Pairing of 43 active spin-½ fermions in momentum shells of a periodic cube: quasi-spin bounds

The model keeps five levels at ε = 0, 1, 2, 3, 4 (in model units), with room for 1, 6, 12, 8, 6 time-reversed pairs. Of the 43 spin-½ fermions, one in level 3 stays unpaired (seniority 1), and its fixed energy 2 is left out. With p_j pairs in level j, and S₊ = Σ S_j₊ creating a pair in any state,
H = 2 p₂ + 4 p₃ + 6 p₄ + 8 p₅ − G S₊S₋, G = 0.06.
Bound the lowest energy E in this sector.

Bounds are rounded outwards (lower ones down, upper ones up), and the terms that go into them to the safe side. Gaps come from the printed numbers, unless stated otherwise.

Blocking leaves Ω = 1, 6, 11, 8, 6 places for 21 pairs. The levels are quasi-spins 1/2, 3, 11/2, 4, 3, with S_j₊S_j₋ = p_j(Ω_j − p_j + 1). The Fermi sea p = (1, 6, 11, 3, 0) gives E ≤ 74 − 0.06·(1·1 + 6·1 + 11·1 + 3·6) = 71.84. The total quasi-spin is ≤ 16, so its Casimir gives S₊S₋ ≤ 21·12 = 252 and E ≥ 74 − 0.06·252 = 58.88. The state φ that attains 252 fills each level to 21/32, and has energy (21/32)·152 − 15.12 ≤ 84.630.

Schur complement. The state φ draws 21 of 32 places without replacement, so its energy variance is (21·11/31)·[872/32 − (152/32)²] ≤ 34.9295. Orthogonal to φ the quasi-spin is ≤ 15, so S₊S₋ ≤ 20·11 and H ≥ 74 − 0.06·220 = 60.8. The lower root of (84.63 − E)(60.8 − E) = 34.9295 gives E ≥ 59.414.

Two-level pieces. Write H as a sum of four pieces, each with one step of the spectrum and a share of G, so that E is at least the sum of their minima. With q pairs above level k, a piece is tridiagonal in q, for two quasi-spins that Perron–Frobenius makes maximal.
k | piece | quasi-spins | q | lowest ≥
1 | 2 q − 0.0006 S₊S₋ | 1/2, 31/2 | 20 to 21 | 39.8553
2 | 2 q − 0.0006 S₊S₋ | 7/2, 25/2 | 14 to 21 | 27.8947
3 | 2 q − 0.0414 S₊S₋ | 9, 7 | 3 to 14 | 2.4610
4 | 2 q − 0.0174 S₊S₋ | 13, 3 | 0 to 6 | −2.3299
Piece 1 has diagonal (39.8554, 41.8614) and off-diagonal −0.0006·(√231). Shifted by −39.8553, its pivots are 0.000100, 1.2 > 0.
Piece 2 has diagonal (27.895, 29.8938, 31.895, 33.8986, 35.9046, 37.913, 39.9238, 41.937) and off-diagonal −0.0006·(√1155, √1920, √2295, 48, √1995, √1440, √735). Shifted by −27.8947, its pivots are 0.000300, 0.613, 4.00, 6.00, 8.01, 10.0, 12.0, 14 > 0.
Piece 4 has diagonal (−2.1924, −0.5404, 1.1812, 2.9724, 4.8332, 6.7636, 8.7636) and off-diagonal −0.0174·(√756, √1400, √1824, √1944, √1700, √1056). Shifted by 2.3299, its pivots are 0.138, 0.125, 0.117, 0.569, 6.13, 9.01, 11 > 0.
Summing all four, E ≥ 67.881.

Barta. No off-diagonal element of H is positive, so E is at least the least local energy Hψ/ψ of any ψ > 0. With the amplitude Π x_j^p_j on each placement of the 21 pairs, Hψ/ψ = Σ 2ε_j p_j − G[21 + (Σ p_j/x_j)(Σ (Ω_j − p_j) x_j)]. For x = 1, 0.752, 0.503, 0.183, 0.0958, the five lowest of the 526 fillings p and the highest are
(0, 0, 7, 8, 6): 124 − 0.06·(21 + 120.2629·7.524) ≥ 68.448
(1, 0, 6, 8, 6): 120 − 0.06·(21 + 119.2748·7.027) ≥ 68.451
(1, 6, 0, 8, 6): 108 − 0.06·(21 + 115.3251·5.533) ≥ 68.454
(1, 1, 5, 8, 6): 118 − 0.06·(21 + 118.6165·6.778) ≥ 68.501
(1, 5, 1, 8, 6): 110 − 0.06·(21 + 115.9834·5.782) ≥ 68.503
(0, 4, 11, 0, 6): 100 − 0.06·(21 + 89.8185·3.968) ≥ 77.356
So E ≥ 68.448.

Cauchy–Schwarz. Here the hole ordering S₊S₋ = S₋S₊ + 10 does better. With weights w = 0.01, 0.084, 0.287, 0.399, 0.22 of sum 1, S₋S₊ ≤ Σ S_j₋S_j₊/w_j, so H ≥ Σ f_j(p_j) − 0.6 with convex f_j:
f₁ = −(0.06/0.01)(p + 1)(1 − p), increments 6.000
f₂ = 2 p − (0.06/0.084)(p + 1)(6 − p), increments −0.857, 0.571, 2.000, 3.429, 4.857, 6.286
f₃ = 4 p − (0.06/0.287)(p + 1)(11 − p), increments 2.118, 2.537, 2.955, 3.373, …, 6.300
f₄ = 6 p − (0.06/0.399)(p + 1)(8 − p), increments 5.098, 5.398, 5.699, 6.000, 6.301, 6.602, 6.902, 7.203
f₅ = 8 p − (0.06/0.22)(p + 1)(6 − p), increments 6.909, 7.455, 8.000, 8.545, 9.091, 9.636
The 21 smallest increments end at 6.286 (next: 6.300) and give p = (1, 6, 10, 4, 0), so E ≥ 0 + 12 + 37.7003 + 20.9924 − 1.6364 − 0.6 ≥ 68.456.

The projected BCS state (S₁₊ + 0.68 S₂₊ + 0.36 S₃₊ + 0.09 S₄₊ + 0.026 S₅₊)²¹|blocked⟩/21! has a squared norm of about 1.67×10⁻¹⁶, the t²¹ coefficient of (1 + t) (1 + 0.4624 t)⁶ (1 + 0.1296 t)¹¹ (1 + 0.0081 t)⁸ (1 + 0.000676 t)⁶. It has ⟨p⟩ ≈ 0.991, 5.89, 10.3, 3.50, 0.327 and, from unrounded values, Σ 2ε_j⟨p_j⟩ ≤ 76.56659 and ⟨S₊S₋⟩ ≥ 104.04815, so E ≤ 76.56659 − 0.06·104.04815 ≤ 70.3238. Barta's least and greatest local energies Hψ/ψ for a converged ψ > 0 (526 components, 30 ms) give 70.2937 ≤ E ≤ 70.2938, with ⟨p⟩ ≈ 0.991, 5.89, 10.3, 3.49, 0.330. That upper bound is a gain of 1.5462 on the sea, of which this projected state misses 1.9%.

The column G = 0.06 gives the gap from each lower bound above to 70.2938, as a share of that gain. The other two use their own gains, and retuned, unrounded bounds.
method | G = 0.015 | G = 0.06 | G = 0.24 | time
Casimir | 5544% | 738% | 70% | <1 ms
Schur | 6997% | 704% | 50% | <1 ms
two-level pieces | 561% | 156% | 8.4% | 0.1 s
Barta | 409% | 119% | 5.3% | 60 ms
Cauchy–Schwarz | 623% | 119% | 25% | 0.1 s